The monomer–dimer gas on the stacked trellis lattice with two types of bond

The infinite stacked trellis lattice has sites A and B in each cell (r₁,r₂,r₃). With a bare letter meaning cell 0, the bonds of type 1 are the translates of A–A(1,0,0), A–B, A–B(−1,0,0), A–B(0,−1,0) and B–B(1,0,0); those of type 2 are the translates of A–A(0,0,1) and B–B(0,0,1). Dimers cover bonds, no two sharing a site, with activity 2z on type 1 and z on type 2, where z = 1/4. Bound the pressure p = lim (ln Z)/N per site.

Bounds are rounded outwards (lower ones down, upper ones up). Gaps and percentages come from the printed numbers.

By Heilmann–Lieb the matching polynomial's roots are real, with squares x ≤ 4×11 = 44, as a path continues along bonds of total weight at most 11. So p is the mean of g(x) = ½ ln(1 + (1/4)x), whose derivatives alternate in sign. By Godsil, ⟨xᵏ⟩ counts closed walks of length 2k on the tree of self-avoiding paths, each outward step weighted by its activity over z.

From any site, the paths of 1, 2, … steps weigh 12, 122, 1194, 11506, 110258, and the closed walks of 2, 4, … steps 12, 12² + 5×2×10 + 2×11 = 266, 12³ + 2×12×122 + 5×2×10² + 2×11² + 1194 = 7092, then 207078 and 6384892.
With two rings of 3 bonds per cell, of total weight 16, the mean first departs from that on the tree of all non-reversing paths at k = 3: 7140 − 6×16/2 = 7092.

For k = 0, 1, …, the moments mₖ = ⟨xᵏ⟩ begin 1, 12, 266, 7092, 207078, 6384892, 204162692, 6700664248. The means of (44 − x)xᵏ begin 32, 262, 4612, 104970, 2726540, 76772556.

A Gauss, Radau or Lobatto rule replaces the spectrum by a few weighted nodes with the same moments up to order K, fixing none, one or both ends of x's range as nodes. The others are the roots of a polynomial that is orthogonal under the weight which vanishes at those ends. The rule integrates a Hermite interpolant of g, whose remainder has one sign, so rules with a node at 0 give lower bounds and the others upper bounds.
K = 1: Lobatto gives (8/11) g(0) + (3/11) g(44), so p ≥ 0.338.
   Gauss gives g(12), so p ≤ 0.694.
K = 2: Radau gives (61/133) g(0) + (72/133) g(133/6), so p ≥ 0.508.
   Radau gives (512/573) g(131/16) + (61/573) g(44) ≈ 0.4978 + 0.1323, so p ≤ 0.631.
K = 3: Lobatto gives 0.3890 g(0) + 0.5638 g(2306/131) + 0.04715 g(44) ≈ 0 + 0.475 + 0.059, so p ≥ 0.534.
   Gauss, from the roots of 61x² − 1950x + 7174, gives 0.6696 g(4.242) + 0.3304 g(27.73) ≈ 0.2420 + 0.3421, so p ≤ 0.585.
K = 4: Radau, from the roots of 3587x² − 149616x + 1196571, gives 0.29695 g(0) + 0.483747 g(10.7876) + 0.21930 g(30.92) ≈ 0 + 0.3162 + 0.2376, so p ≥ 0.553.
   Radau, from the roots of 19735x² − 537674x + 1557899, gives 0.59997 g(3.296) + 0.37797 g(23.95) + 0.022060 g(44) ≈ 0.1803 + 0.3674 + 0.0274, so p ≤ 0.576.
K = 5: Lobatto, from the roots of x² − 36.9459x + 249.712, gives 0.2660 g(0) + 0.45727 g(8.9054) + 0.26611 g(28.040) + 0.01059 g(44) ≈ 0 + 0.26781 + 0.27685 + 0.01316, so p ≥ 0.5578.
   Gauss, from the roots of 355321x³ − 18277160x² + 229024593x − 406507088, gives 0.486805 g(2.1183) + 0.358836 g(16.412) + 0.154359 g(32.9085) ≈ 0.10344 + 0.29242 + 0.17150, so p ≤ 0.5674.

Gaps are relative to the last row's midpoint, p ≈ 0.563, and K = 9 is skipped.
K | p ≥ | p ≤ | gap/p
6 | 0.5613 | 0.5657 | 0.78%
7 | 0.5621 | 0.5642 | 0.37%
8 | 0.56283 | 0.56380 | 0.17%
10 | 0.56315 | 0.56338 | 0.041%
These rules and 10 exact moments took 2 s. The Mayer series begins 3/2 − 133/32 + 591/32 − 103539/1024 ≈ −85.30, with growing terms. Over a range of z, K = 8 gives:
z | p ≥ | p ≤
1/16 | 0.243049 | 0.243054
1/8 | 0.382397 | 0.382496
1/4 | 0.56283 | 0.56380
1/2 | 0.7794 | 0.7846
1 | 1.023 | 1.042
5/2 | 1.373 | 1.427

The covered share of the sites is ρ = ⟨zx/(1 + zx)⟩. Its derivatives in x alternate too, and the rules without the top node are Padé approximants. These are the first few.
ρ ≤ 12z/(1 + 12z) = 0.7500
ρ ≥ 72z/(6 + 133z) ≥ 0.4585
ρ ≤ (732z + 7174z²)/(61 + 1950z + 7174z²) ≤ 0.6334
ρ ≥ (43044z + 841250z²)/(3587 + 149616z + 1196571z²) ≥ 0.5470
K = 10 gives 0.5779 ≤ ρ ≤ 0.5796. The Bethe approximation, which ignores rings, gives p ≈ 0.56424, and that lies 0.15% of p above the upper bound.